Which operators carry a lower bound: 7 electrons in 5 orbitals of SF at 2.15 Å

SF, with its nuclei 2.15 Å apart along z. We keep 7 electrons in 5 atom-centred combinations of ROHF/cc-pVTZ orbitals of the doublet, and freeze the other 18. They are 1 = s(S), 2 = p(S→F), 3 = p(F→S), 4 = px(S), 5 = py(S).

Let a_p and b_p remove an up and a down electron from orbital p, and E_pq = a_p†a_q + b_p†b_q. Then H = Σ h_pq E_pq + ½ Σ (pq|rs) (E_pq E_rs − δ_qr E_ps) is defined by these rounded integrals, with h_pq = h_qp and (pq|rs) = (qp|rs) = (rs|pq). Any others are set to zero. That can drop small repulsion integrals, apart from their mean field, which we add to h. With that and the rounding, this H is only a model of the active space. Energies are in millihartree.
h11 = −3371, h22 = −2903, h33 = −2555, h44 = −2821, h55 = −2842, h12 = −153, h13 = −52, h23 = −138
(11|11) = 540, (11|22) = 479, (11|33) = 249, (11|44) = 488, (11|55) = 493, (22|22) = 500, (22|33) = 316, (22|44) = 433, (22|55) = 436, (33|33) = 927, (33|44) = 247, (33|55) = 253, (44|44) = 486, (44|55) = 435, (55|55) = 497
(12|12) = 95, (13|13) = 2, (14|14) = 109, (15|15) = 109, (23|23) = 9, (24|24) = 28, (25|25) = 27, (45|45) = 27
(11|12) = −17, (11|13) = 3, (11|23) = −2, (22|12) = 35, (22|13) = 5, (22|23) = 13, (33|12) = 62, (33|13) = −16, (33|23) = −6, (44|12) = 6, (55|12) = 6
(12|13) = −5, (12|23) = 15, (13|23) = 2, (14|24) = 8, (14|34) = −2, (15|25) = 7, (15|35) = −3

E₀ is the lowest energy of this finite-basis H for 7 electrons with total spin 1/2. ⟨H⟩ is linear in the moments γ_pq = ⟨E_pq⟩ and Γ(pq|rs) = ⟨E_pq E_rs⟩ − δ_qr γ_ps, the spin-free one- and two-electron reduced density matrices (RDMs). As H is real, we can take the state to be real, with γ_pq = γ_qp and Γ(pq|rs) = Γ(rs|pq) = Γ(qp|sr). Minimizing ⟨H⟩ over all values of the moments that meet a chosen set of necessary conditions is a semidefinite program, and gives a lower bound (the variational 2-RDM method, or bootstrap).

Our operators are the excitations E_pq, the triplet excitations M_pq = √6 b_p†a_q, the singlet pairs S_pq = b_q a_p + b_p a_q, the triplet pairs T_pq = √6 a_q a_p, the hole pairs S† and T†, and c_p = √2 a_p and c†. The square roots only clear fractions. Averaging a state over all directions of its spin leaves γ and Γ unchanged, so we always do so, for trial states too. Then γ and Γ determine the averages of our operators' products. Normal ordering gives
⟨E_pq†E_rs⟩ = δ_pr γ_qs + Γ(qp|rs)
⟨M_pq†M_rs⟩ = 3δ_pr γ_qs − Γ(qp|rs) − 2Γ(qs|rp)
⟨S_pq†S_rs⟩ = Γ(pr|qs) + Γ(ps|qr)
⟨T_pq†T_rs⟩ = Γ(pr|qs) − Γ(ps|qr)
For holes, add 2δ_pq w_rs + 2δ_rs w_pq − δ_ps w_rq − δ_rq w_ps to each Γ(pq|rs), where w = δ − γ.

The N-representability conditions that we impose are:
- Sum rules, two for the number of electrons and one for the total spin: R = Σ γ_pp − 7, R_pq = Σ_r Γ(pq|rr) − 6γ_pq and V = Σ Γ(pq|qp) + 12 are zero.
- Box bounds: 0 ≤ γ_pp ≤ 2, 0 ≤ Γ(pp|qq) ≤ 4, and any other γ is within ±1 and Γ within ±2.
- ⟨A†A⟩ ≥ 0 for each single operator A above.
- The square O†O has ⟨O†O⟩ ≥ 0 for every real combination O of the operators in a chosen basis, so that their moment matrix ⟨A†B⟩ is positive semidefinite. It has a block for each type of operator, and the constant 1 counts as type E. Complete blocks give the P (S, T), Q (S†, T†) and G (E, M) conditions.

This H is small enough to diagonalize, so we do that first. To make a trial state, we take the main kets of the exact lowest state, and optimize and round their amplitudes. This trial state, which we don't normalize, gives an upper bound. In its kets, pq creates the singlet pair a_p†b_q† + a_q†b_p†, pp creates a_p†b_p†, and a lone p creates a_p†.
ψ = 50|11 33 44 5⟩ + 49|11 23 44 5⟩ + 12|11 22 44 5⟩ + 6|11 25 44 3⟩ − 4|22 33 44 5⟩ − 3|11 22 33 5⟩ − 3|13 22 44 5⟩ − 2|12 33 44 5⟩
Its energy is U ≈ −12709.773, and its correlation energy, counted from the determinant of its most occupied natural orbitals, is 48. The orbitals hold 1.99, 0.67, 1.34, 2.00 and 1.00 electrons. By the gap we mean U minus the lower bound, and by a gain or loss a rise or fall of the lower bound. We also use E₀ to judge our progress and decide when to stop.

We start with all 111 operators in the basis. The bound is then −12711.605, and the gap is 1.832. Adding the T1 and T2 conditions as well, ⟨O†O + OO†⟩ ≥ 0 for every cubic O, would leave 0.127. The question is which of our operators the bound needs, if we let the gap grow to a limit of about 8.7. Choices are made before rounding, and ties or very near ties are broken arbitrarily. Gains, losses and computed bounds follow from the rounded gaps, so a very small gain or loss shows as zero. Moments, matrix entries, weights and other diagnostics are each rounded from unrounded values, so they can disagree in the last digits, or show as zero when small. Numbers are computed in floating point unless they are called proved. Proved bounds are rounded outwards, and the windows between them come from the printed numbers, as do percentages. By the minimizer we mean the optimal moments, taken near their analytic centre if they aren't unique.

Leaving aside the smallest blocks:
block | operators | gap without it | gap with no other block
E | 26 | 2.526 | 100.6
M | 25 | 5.39 | 134.6
S | 15 | 2.551 | 1117
S† | 15 | 54.0 | 601
T | 10 | 1.832 | 2030
T† | 10 | 1.848 | 1812

The dual solution is a certificate: it writes ⟨H⟩ as the bound plus nonnegative terms, such as weighted squares. A term's slack is its value in ψ, so the slacks add up to the gap and show where the bound, or ψ, falls short. In a tight certificate, an operator's square can therefore have a large weight only if the operator nearly annihilates ψ. A certificate's split into squares isn't unique, so squares that we quote in different places can come from different splits.

These are some of the certificate's main squares:
weight | operator | slack
175 | S33† − 0.24 S22† − 0.2 S12† + 0.09 S13† + … | 0.01
166 | E12 + 0.57 E33 + 0.38 E22 − 1.71 + … | 0.18
88 | S11† − 0.39 S12† + 0.31 S55† + 0.31 S44† + … | 0.08
72 | M13 − 0.31 M32 + 0.25 M23 − 0.24 M22 + … | 0.21
43 | M11 − 0.7 M23 + 0.64 M32 + 0.62 M22 + … | 0.59
19 | E22 + 0.97 E33 + 0.75 E11 − 4.18 + … | 0.04
4.0 | M12 − 0.87 M23 + 0.69 M32 + 0.63 M22 + … | 0.06
3.5 | S23 − 0.99 S22 − 0.69 S33 − 0.48 S55 + … | 0.06
To see why S33† and S22† go together, note that S33†|11 22 44 5⟩ = S22†|11 33 44 5⟩. These kets have amplitudes 12 and 50 in ψ, so they cancel in S33† − 0.24 S22†. Its square averages to 0 in ψ, against 0.083 for S33† alone.
The sum E22 + E33 counts the electrons in p(S→F) and p(F→S) together, and that number fluctuates much less than its parts: its variance is 0.018 in ψ, against 0.27 for E33 alone.
Since S11† puts an electron into the nearly full s(S), it nearly annihilates ψ, and its square averages to only 0.0092 there.

We first remove the whole of blocks T, T†, c and c†, which leaves a gap of 1.848. We then try removing each operator in turn, and drop E14, E15, E25, E35, E41, E45, E51, E52, E53, E54, E55, M14, M15, M24, M25, M34, M35, M41, M42, M43, M45, M51, M52, M53, M54, S12, S14, S15, S24, S25, S34, S35, S45, S14†, S24†, S34† and S45†, which add little. That leaves a gap of 1.871. From here we remove one operator at a time. Removing an operator is like adding an infinite ε to its diagonal entry in the moment matrix. As ε grows, the bound falls at the rate Z, the operator's diagonal entry in the certificate's Gram matrix. But Z shrinks as other operators take over, at first over the range r = −Z/(dZ/dε). So Zr is a rough guide to the loss. It is usually too low, and far too low if the others can't take over fully. One extra solve gives Z and r for every operator, from the interior-point solver's Hessian on the central path at a barrier weight of gap/200. The first time, we try every removal by solving again. After that we try the four with the least Zr, five at random, and those that lost least when last tried. We take the one that loses least, and the tables show it with a random sample of the others that we tried.

Next we remove E21, which leaves a gap of 1.892.

With 43 operators left, the gap is 1.892. We try 9 removals, and show 8.
operator | Z | r | Zr | loss
E12 | 129 | 0.0071 | 0.92 | 4.39
E24 | 0.082 | 0.17 | 0.014 | 0.025
E31 | 1.2 | 0.24 | 0.29 | 0.522
E32 | 0.78 | 0.037 | 0.029 | 0.031
E34 | 0.18 | 0.088 | 0.016 | 0.027
E42 | 0.64 | 0.021 | 0.013 | 0.024
M32 | 24 | 0.27 | 6.5 | 2.65
S25† | 0.53 | 0.093 | 0.049 | 0.135
We remove E42, which moves an electron from p(S→F) to px(S).
The new minimizer has Γ(24|34) = 0.09 (0.04 in ψ; coefficient 0 in ⟨H⟩) and Γ(24|43) = −0.828 (−0.815 in ψ; coefficient 0 in ⟨H⟩). For A = E43, B = E42, C = E34 and D = E24,
⟨A†A⟩ = γ33 + Γ(34|43) = 0.014
⟨A†B⟩ = γ23 + Γ(24|43) = −0.022, ⟨B†B⟩ = γ22 + Γ(24|42) = 0.025
⟨A†C⟩ = Γ(34|34) = −0.022, ⟨B†C⟩ = Γ(24|34) = 0.087, ⟨C†C⟩ = γ44 + Γ(34|43) = 0.65
⟨A†D⟩ = Γ(24|34) = 0.087, ⟨B†D⟩ = Γ(24|24) = −0.094, ⟨C†D⟩ = Γ(24|43) = −0.83, ⟨D†D⟩ = γ44 + Γ(24|42) = 1.32
So O = A + 0.8B − 0.4C − 0.2D has ⟨O†O⟩ = −0.024, against 0.013 in ψ.

Next we remove these, with the gap after each: E24 → 1.921; E34 → 1.921; E43 → 1.921; E32 → 1.927; S11 → 1.978.

With 37 operators left, the gap is 1.978. We try 10 removals, and show 6.
operator | Z | r | Zr | loss
E13 | 6.4 | 0.0041 | 0.026 | 0.067
M12 | 22 | 0.0050 | 0.11 | 3.93
M31 | 1.8 | 0.15 | 0.27 | 0.407
M32 | 26 | 0.48 | 12 | 5.29
S13 | 0.10 | 0.64 | 0.064 | 0.078
S23† | 6.4 | 0.051 | 0.33 | 0.753
We remove E13, which moves an electron from p(F→S) to s(S).

With 36 operators left, the gap is 2.045. We try 9 removals, and show 8.
operator | Z | r | Zr | loss
E11 | 19 | 0.0080 | 0.15 | 0.342
E44 | 0.65 | 0.024 | 0.016 | 0.134
M12 | 25 | 0.0065 | 0.16 | 3.93
M31 | 1.8 | 0.16 | 0.29 | 0.438
S13 | 0.11 | 0.64 | 0.070 | 0.077
S13† | 6.3 | 0.0022 | 0.014 | 3.05
S22† | 20 | 0.30 | 6.0 | 17.09
S35† | 0.10 | 0.18 | 0.018 | 0.066
We remove S35†, which puts a singlet pair into p(F→S) and py(S).
The new minimizer has Γ(13|55) = −0.05 (0.02 in ψ; coefficient 0 in ⟨H⟩) and γ55 = 1.024 (1.000 in ψ). For A = S15†, B = S25† and C = S35†,
⟨A†A⟩ = 2 − γ11 − γ55 + Γ(11|55) + Γ(15|51) = 0.000
⟨A†B⟩ = −γ12 + Γ(12|55) + Γ(15|52) = −0.015, ⟨B†B⟩ = 2 − γ22 − γ55 + Γ(22|55) + Γ(25|52) = 0.49
⟨A†C⟩ = −γ13 + Γ(13|55) + Γ(15|53) = −0.040, ⟨B†C⟩ = −γ23 + Γ(23|55) + Γ(25|53) = −0.43, ⟨C†C⟩ = 2 − γ33 − γ55 + Γ(33|55) + Γ(35|53) = 0.49
So O = A + 0.4B + 0.4C has ⟨O†O⟩ = −0.025, against 0.0076 in ψ.

Next we remove these, with the gap after each: S13 → 2.191; S44 → 2.298.

With 33 operators left, the gap is 2.298. We try 10 removals, and show 9.
operator | Z | r | Zr | loss
E23 | 0.33 | 0.37 | 0.12 | 0.203
M13 | 59 | 0.024 | 1.4 | 1.45
M31 | 1.8 | 0.17 | 0.31 | 0.456
M55 | 0.85 | 27 | 23 | 19.03
S22 | 1.3 | 0.059 | 0.077 | 0.106
S12† | 84 | 0.0050 | 0.42 | 60.2
S13† | 5.1 | 0.0028 | 0.014 | 20.05
S15† | 64 | 0.0043 | 0.28 | 0.134
S44† | 29 | 0.36 | 10 | 367
We remove S22, which takes a singlet pair from p(S→F). That makes M33 matter more: its loss rises from 2.87 to 9.12.
The new minimizer has Γ(25|35) = 0.034 (0.000 in ψ; coefficient 0 in ⟨H⟩) and Γ(25|25) = −0.04 (0.00 in ψ; coefficient 27 in ⟨H⟩). For A = S23, B = S22, C = S33 and D = S55,
⟨A†A⟩ = Γ(22|33) + Γ(23|32) = 1.229
⟨A†B⟩ = 2Γ(22|23) = 0.314, ⟨B†B⟩ = 2Γ(22|22) = 0.132
⟨A†C⟩ = 2Γ(23|33) = 1.310, ⟨B†C⟩ = 2Γ(23|23) = 0.328, ⟨C†C⟩ = 2Γ(33|33) = 1.443
⟨A†D⟩ = 2Γ(25|35) = 0.067, ⟨B†D⟩ = 2Γ(25|25) = −0.070, ⟨C†D⟩ = 2Γ(35|35) = −0.016, ⟨D†D⟩ = 2Γ(55|55) = 0.171
So O = A − 0.9B − 0.7C − 0.7D has ⟨O†O⟩ = −0.057, against 0.051 in ψ.

Next we remove these, with the gap after each: S15† → 2.546; S25† → 2.546.

With 30 operators left, the gap is 2.546. We try 10 removals, and show 8.
operator | Z | r | Zr | loss
E23 | 0.29 | 0.36 | 0.10 | 0.161
E33 | 66 | 0.038 | 2.5 | 11.86
E44 | 2.8 | 0.081 | 0.23 | 3.92
M31 | 1.9 | 0.19 | 0.36 | 0.49
S23 | 6.8 | 0.087 | 0.59 | 0.77
S33 | 5.7 | 0.10 | 0.57 | 0.76
S12† | 93 | 0.0067 | 0.62 | 60.5
S44† | 27 | 0.37 | 10 | 366
We remove E23, which moves an electron from p(F→S) to p(S→F).
The new minimizer has Γ(23|44) = 1.20 (1.63 in ψ; coefficient 0 in ⟨H⟩). For A = E11, B = E44, C = E22 and D = E23,
⟨A†A⟩ = γ11 + Γ(11|11) = 3.977
⟨A†B⟩ = Γ(11|44) = 3.880, ⟨B†B⟩ = γ44 + Γ(44|44) = 3.868
⟨A†C⟩ = Γ(11|22) = 1.346, ⟨B†C⟩ = Γ(22|44) = 1.263, ⟨C†C⟩ = γ22 + Γ(22|22) = 0.75
⟨A†D⟩ = Γ(11|23) = 1.619, ⟨B†D⟩ = Γ(23|44) = 1.205, ⟨C†D⟩ = γ23 + Γ(22|23) = 0.97, ⟨D†D⟩ = γ33 + Γ(23|32) = 1.92
So O = A − B + 0.4C − 0.4D has ⟨O†O⟩ = −0.063, against 0.12 in ψ.

With 29 operators left, the gap is 2.707. We try 11 removals, and show 6.
operator | Z | r | Zr | loss
E11 | 23 | 0.013 | 0.30 | 0.55
E22 | 43 | 0.024 | 1.0 | 3.71
E44 | 2.7 | 0.082 | 0.22 | 3.92
M21 | 1.5 | 0.38 | 0.57 | 0.65
M31 | 2.0 | 0.20 | 0.40 | 0.55
S23† | 7.1 | 0.12 | 0.85 | 1.62
We remove E11, which counts the electrons in s(S).
The new minimizer has γ22 = 0.697 (0.669 in ψ). For A = E33, B = E22, C = E11 and D = 1,
⟨A†A⟩ = γ33 + Γ(33|33) = 2.0461
⟨A†B⟩ = Γ(22|33) = 0.6596, ⟨B†B⟩ = γ22 + Γ(22|22) = 0.7786
⟨A†C⟩ = Γ(11|33) = 2.6531, ⟨B†C⟩ = Γ(11|22) = 1.3719, ⟨C†C⟩ = γ11 + Γ(11|11) = 3.9724
⟨A†D⟩ = γ33 = 1.33598, ⟨B†D⟩ = γ22 = 0.69709, ⟨C†D⟩ = γ11 = 1.98820, ⟨D†D⟩ = 1
So O = A + 0.96B + 0.73C − 3.45D has ⟨O†O⟩ = −0.0045, against 0.0062 in ψ.

With 28 operators left, the gap is 3.26. We try 9 removals, and show 8.
operator | Z | r | Zr | loss
E44 | 2.1 | 0.11 | 0.23 | 3.83
M21 | 1.4 | 0.27 | 0.38 | 0.60
M31 | 1.7 | 0.18 | 0.31 | 0.44
M33 | 10 | 0.26 | 2.6 | 8.68
M55 | 0.93 | 22 | 20 | 47.1
S33 | 7.9 | 0.10 | 0.79 | 0.71
S55 | 0.57 | 0.51 | 0.29 | 0.62
S13† | 4.0 | 0.0046 | 0.018 | 20.04
We remove M31, which moves an electron from s(S) to p(F→S) and flips its spin.
The new minimizer has Γ(11|13) = 0.020 (0.016 in ψ; coefficient 6 in ⟨H⟩). For A = M11, B = M31 and C = M21,
⟨A†A⟩ = 3γ11 − 3Γ(11|11) = 0.0078
⟨A†B⟩ = −3Γ(11|13) = −0.060, ⟨B†B⟩ = 3γ11 − 2Γ(11|33) − Γ(13|31) = 1.98
⟨A†C⟩ = −3Γ(11|12) = −0.042, ⟨B†C⟩ = −2Γ(11|23) − Γ(12|31) = −2.43, ⟨C†C⟩ = 3γ11 − 2Γ(11|22) − Γ(12|21) = 3.89
So O = A + 0.2B + 0.12C has ⟨O†O⟩ = −0.0077, against 0.0025 in ψ.

With 27 operators left, the gap is 3.70. We try 13 removals, and show 8.
operator | Z | r | Zr | loss
1 | 207 | 0.0066 | 1.4 | 13.30
E44 | 2.1 | 0.12 | 0.25 | 3.83
M12 | 47 | 0.035 | 1.6 | 19.87
M13 | 24 | 0.037 | 0.89 | 30.0
M32 | 27 | 0.45 | 12 | 8.37
S33 | 8.2 | 0.14 | 1.1 | 0.85
S55 | 0.48 | 0.53 | 0.25 | 0.60
S23† | 14 | 0.14 | 2.0 | 2.97
We remove S55, which takes a singlet pair from py(S).
The new minimizer has Γ(25|35) = 0.09 (0.00 in ψ; coefficient 0 in ⟨H⟩), Γ(22|33) = 0.66, Γ(23|32) = 0.55, Γ(23|33) = 0.66, Γ(33|33) = 0.71, Γ(35|35) = −0.02 and Γ(55|55) = 0. For O = S55 − 0.8 S23 + 0.6 S33,
⟨O†O⟩ = 2Γ(55|55) + 0.64[Γ(22|33) + Γ(23|32)] + 0.72Γ(33|33) − 3.2Γ(25|35) + 2.4Γ(35|35) − 1.92Γ(23|33) = 0.00 + 0.77 + 0.51 − 0.29 − 0.05 − 1.27 = −0.33, against 0.044 in ψ.

With 26 operators left, the gap is 4.30. We try 10 removals, and show 6.
operator | Z | r | Zr | loss
E12 | 109 | 0.016 | 1.7 | 14.03
E44 | 2.1 | 0.11 | 0.23 | 3.81
M11 | 34 | 0.026 | 0.88 | 0.55
S23 | 9.1 | 0.10 | 0.91 | 0.27
S33 | 7.8 | 0.12 | 0.94 | 0.27
S11† | 87 | 0.041 | 3.6 | 448
We remove S23, which takes a singlet pair from p(S→F) and p(F→S). That makes the constant matter more: its loss rises from 12.71 to 27.1.
The new minimizer has Γ(33|33) = 0.658 (0.73 in ψ), Γ(23|32) = 0.51 (0.59 in ψ; coefficient 9 in ⟨H⟩), Γ(22|33) = 0.68 and Γ(23|33) = 0.658. For O = S23 − S33,
⟨O†O⟩ = [Γ(22|33) + Γ(23|32)] + 2Γ(33|33) − 4Γ(23|33) = 1.190 + 1.316 − 2.632 = −0.126, against 0.046 in ψ.

Next we remove these, with the gap after each: S33 → 4.57; M11 → 5.20.

With 23 operators left, the gap is 5.20. We try 11 removals, and show 5.
operator | Z | r | Zr | loss
E22 | 45 | 0.26 | 12 | 21.62
E31 | 0.71 | 0.51 | 0.36 | 2.43
E44 | 2.0 | 0.13 | 0.26 | 3.79
M23 | 32 | 2.5 | 80 | 59.7
M44 | 1.1 | 1.0 | 1.1 | 46.2
We remove E31, which moves an electron from s(S) to p(F→S).
The new minimizer has Γ(13|44) = 2 (0.04 in ψ; coefficient 0 in ⟨H⟩). For A = E31, B = E44 and C = E33,
⟨A†A⟩ = γ11 + Γ(13|31) = 0.67
⟨A†B⟩ = Γ(13|44) = 2, ⟨B†B⟩ = γ44 + Γ(44|44) = 3.96
⟨A†C⟩ = γ13 + Γ(13|33) = 0.06, ⟨B†C⟩ = Γ(33|44) = 2.65, ⟨C†C⟩ = γ33 + Γ(33|33) = 2.04
So O = A − 0.8B + 0.7C has ⟨O†O⟩ = −1.9, against 1.2 in ψ.

Every removal that we try now would take the gap past our limit, so we stop. A check of all the removals shows that the cheapest, of E44, would raise it to 9.59. We end with these 22 operators, for which the bound is −12717.40 and the gap is 7.63:
Block E: 1, E12, E22, E33, E44
Block M: M12, M13, M21, M22, M23, M32, M33, M44, M55
Block S†: S11†, S12†, S13†, S22†, S23†, S33†, S44†, S55†

Losses don't add. Two operators that can stand in for each other lose more together than the sum, and two that need each other lose less. We try a random 40 of the 135 pairs that share an orbital or a block. These are the three that lose most relative to the sum, the two that lose least, and two more at random:
A | B | without A | without B | without both
M12 | M33 | 30.7 | 39.9 | 213.9
M12 | S23† | 30.7 | 2.37 | 70.6
M22 | M32 | 53.2 | 33.8 | 61.4
M22 | S23† | 53.2 | 2.37 | 159.4
M33 | S23† | 39.9 | 2.37 | 177.1
M44 | S44† | 49.5 | 367 | 417
S11† | S44† | 530 | 367 | 679

For comparison, a greedy search upwards from an empty basis picks these, with the gap after each: S11† and S44† → 1831; S22† and S55† → 1259; S12† → 1024; S23† → 880; S13† → 717; T13† and T23† → 429; S33† → 349; M13 and M33 → 256.2; M23 → 211.5; T12† → 171.8; S23 and S33 → 103.8; M12, M44 and M55 → 27.47; M32 → 16.87; M11 → 12.95; M22 → 9.71.

For a proof in whole numbers, we take the conditions that we chose, and leave out operators or split blocks wherever that loses little. We then search for whole numbers near their sum-of-squares certificate for 20⟨H⟩, by lattice reduction and simulated annealing, having found nothing good enough for 2⟨H⟩, 4⟨H⟩ or 10⟨H⟩. Each Gram matrix Z below is given by its lower triangle. It is positive semidefinite, since in Gaussian elimination every pivot is positive, and so Σ Z_AB ⟨A†B⟩ ≥ 0.

1: 5344
E33: −2637 1400
E12: −2114 1117 947
E22: −2190 1137 905 931
E44: −135 −18 −10 7 76
Pivots: 5344, 99, 56, 1.2, 0.10

M12: 1489
M13: −61 672
M23: −12 50 635
M32: 322 0 −548 553
M22: 345 38 −470 492 446
M33: 117 126 374 −282 −227 253
M44: −76 20 97 −97 −87 53 27
M55: −67 30 94 −94 −82 53 19 18
M21: −96 40 −56 32 26 −34 −4 −3 14
Pivots: 1489, 670, 631, 10, 3.2, 0.21, 6.1, 0.21, 0.004

S33†: 3679
S12†: 20 3192
S11†: 10 −195 1399
S13†: 15 −161 16 884
S55†: 0 70 545 −30 442
S44†: 0 80 545 −20 135 421
S22†: −777 429 331 180 135 140 373
S23†: 78 642 10 256 0 0 163 248
Pivots: 3679, 3192, 1387, 876, 222, 168, 8.1, 0.21

Single squares, with |O|² = O†O: 465|M11|² + 612|S45†|² + 1968|S15†|² + 1959|S14†|² + 208|T45†|² + 384|T13†|² + 948|T12†|²
Sum rules: −27916 R + 3891 R11 + 100 R12 + 56 R13 + 4555 R22 + 1165 R33 + 3917 R44 + 4001 R55 + 106 V
Subtract the averages of all these from 20⟨H⟩. For example, these coefficients of 20⟨H⟩ split as follows:
γ23: −5520 = −4878 (M) − 642 (S†)
Γ(12|21): 1900 = 947 (E) − 948 (single squares) − 1503 (M) + 3192 (S†) + 212 (sum rules)
Γ(14|41): 2180 = 1959 (single squares) + 212 (sum rules) + 9 (remainder)
Γ(15|51): 2180 = 1968 (single squares) + 212 (sum rules)
Γ(45|54): 540 = 404 (single squares) − 76 (M) + 212 (sum rules)
The remainder is −254250 − 10γ44 − 2Γ(11|23) − 7Γ(11|44) − 16Γ(13|44) + 4Γ(13|55) + 9Γ(14|41) + 33Γ(55|55), which by the box bounds is at least −254360.
So E₀ ≥ −254360/20. The computed bound was −12717.40, so this shorter proof gives up 0.60.

With the trial state, we have proved −12718.00 ≤ E₀ ≤ −12709.77, a window of 8.23, or 17% of ψ's correlation energy. Our earlier diagonalization gave E₀ ≈ −12709.87, so the lower bound is off by 8.13 and the upper by 0.10.